Magnetization steps of spins 1 on a polyhedron of 32 triangles and 2 quadrilaterals

All 20 sites have spin s = 1. H = Σ J Sᵢ·Sⱼ over 52 bonds:
J = 1 on the path 1–2–…–20, 1–3, 1–8, 1–9, 1–10, 2–5, 2–6, 2–7, 3–5, 3–10, 4–10, 4–11, 4–20, 5–18, 5–20, 6–17, 6–18, 7–16, 7–17, 8–13, 8–16, 9–12, 9–13, 10–12, 11–14, 11–20, 12–14, 13–15, 13–16, 14–19, 15–17, 15–19, 17–19, 18–20
Bound the lowest energy E(S) of each total spin. With M the total Sᶻ, which M are provably the ground state's in H − hM?

Bounds on E(S) are rounded outwards (lower ones down, upper ones up). Gaps come from the printed bounds.

The polarized state has E(20) = 52×1 = 52. A magnon Σ uᵢS⁻ᵢ lowers this by ε if εuᵢ = Σⱼ J sⱼ(uᵢ − uⱼ). Here Σⱼ J sⱼ is 5 on {1,2,3,4,6,7,8,9,11,12,14,15,16,18,19,20} and 6 on {5,10,13,17}, which leads to ε(ε − 2)(ε − 4)³(ε − 5)²(ε − 6)³(ε − 7)⁴(ε − 8)²(ε² − 9ε + 12)² = 0. The largest ε is 8 (2-fold). With each spin split into 2s spins 1/2, magnons are bosons whose hard cores and SᶻSᶻ repulsion (J > 0) only raise the energy, so E(20 − k) ≥ 52 − 8k, and ε is the saturation field. A mode with this ε has u = 1 on {1,5,7,11,13,19} and −1 on {2,8,10,14,17,20}, and 0 elsewhere.

For S = 4, split H − 2.6M into solvable pieces and their symmetry images, whose minima add up to a lower bound. S(A) sums the spins on the sites A, and a ⊗ b → c gives the sizes of two spins and of their sum. M′ is a piece's own M:
  0.1 S₁·S(2,8,10) is least at 1 ⊗ 3 → 2: 0.1×(−4) = −0.4 [8 images]
  0.1 S₅·S(2,3,4,6,18,20) is least at 1 ⊗ 6 → 5: 0.1×(−7) = −0.7 [4 images]
  0.3 S(1,2,3)² − 0.8M′ is least at spin 1: 0.3×2 − 0.8×1 = −0.2 [8 images]
  0.2 S(1,3,10)² − 0.4M′ is least at spin 0: 0.2×0 − 0.4×0 = 0 [16 images]
  0.25 S(3,4,5)² − 0.5M′ is least at spin 0: 0.25×0 − 0.5×0 = 0 [8 images]
  0.2 S(1,7)·S(2,8) − 0.2M′ is least at 2 ⊗ 2 → 0: 0.2×(−6) − 0.2×0 = −1.2; likewise S(11,19)·S(14,20)
Bonds in several pieces get their full J: 0.6 + 0.2 + 2×0.1 = 1 on 1–2; 0.6 + 0.4 = 1 on 1–3; 2×0.4 + 2×0.1 = 1 on 1–10; 2×0.5 = 1 on 3–4; 0.5 + 0.4 + 0.1 = 1 on 3–5 (and bonds equivalent by symmetry). The pieces' fields total 2×0.8 + 2×0.4 + 0.2 = 2.6 on 1, 2, 7, 8, 11, 14, 19, 20; 0.8 + 2×0.5 + 2×0.4 = 2.6 on 3, 4, 6, 9, 12, 15, 16, 18; 2×0.5 + 4×0.4 = 2.6 on 5, 10, 13, 17. Subtract the squares' s(s+1) terms, 45.6. The sum is −8×0.4 − 4×0.7 − 8×0.2 − 2×1.2 − 45.6 = −55.6, so at M = S, E(S) ≥ −55.6 + 2.6S.

A moment bound minimizes ⟨H⟩ requiring only ⟨O†O⟩ ≥ 0 for spin polynomials O of a given degree, and that S² acts as S(S+1) in the moments used. From degree 2 it also uses two facts about a sector's lowest state: ⟨[H, Sᵢ·Sⱼ×Sₖ]⟩ = 0, and ⟨[O, [H, O]]⟩ ≥ 0 for O = Σ c Sᵢ·Sⱼ. At S = 4 the sizes are 21 (<0.1 s) and 1289 (9 s) moments. Certified bounds on E(S), with the pieces retuned for each S:
S | multiplets | magnons ≥ | pieces ≥ | degree 1 ≥ | degree 2 ≥ | trial ≤
19 | 19 | 44.000 | 43.285 | 19.999 | 43.565 | 44.000
18 | 190 | 36.000 | 34.571 | 12.399 | 35.545 | 36.265
17 | 1310 | 28.000 | 25.857 | 5.199 | 27.931 | 28.829
16 | 6935 | 20.000 | 17.142 | −1.601 | 20.725 | 21.736
15 | 29,849 | 12.000 | 9.187 | −8.001 | 13.929 | 15.057
14 | 108,186 | 4.000 | 2.250 | −14.001 | 7.546 | 8.765
13 | 338,010 | −4.000 | −4.250 | −19.578 | 1.579 | 2.843
12 | 925,395 | −12.000 | −10.625 | −24.644 | −3.965 | −2.766
11 | 2,246,465 | −20.000 | −16.625 | −29.175 | −9.075 | −7.960
10 | 4,877,300 | −28.000 | −22.625 | −33.164 | −13.726 | −12.650
9 | 9,528,500 | −36.000 | −27.000 | −36.611 | −17.887 | −16.800
8 | 1.7×10⁷ | −44.000 | −31.000 | −39.516 | −21.549 | −20.414
7 | 2.7×10⁷ | −52.000 | −35.000 | −41.882 | −24.704 | −23.479
6 | 3.9×10⁷ | −60.000 | −39.000 | −43.741 | −27.352 | −25.997
5 | 5.1×10⁷ | −68.000 | −42.500 | −45.247 | −29.502 | −27.973
4 | 5.9×10⁷ | −76.000 | −45.200 | −46.421 | −31.187 | −29.410
3 | 6.1×10⁷ | −84.000 | −47.667 | −47.264 | −32.452 | −30.269
2 | 5.4×10⁷ | −92.000 | −50.000 | −47.774 | −33.330 | −30.659
1 | 3.7×10⁷ | −100.000 | −52.000 | −47.947 | −33.834 | −31.212
0 | 1.3×10⁷ | −108.000 | −54.000 | −47.617 | −33.964 | −31.707

Relative to the spectrum's width, about 52 + 31.707 = 83.707, the worst gaps to the trial energies are 91% for magnons (at S = 0), 27% for pieces (at S = 0), 29% for degree 1 (at S = 19) and 3.2% for degree 2 (at S = 2).

M = S is lowest wherever its trial energy − hS is below the lower bound − hS′ of every other spin S′. That proves no step below saturation.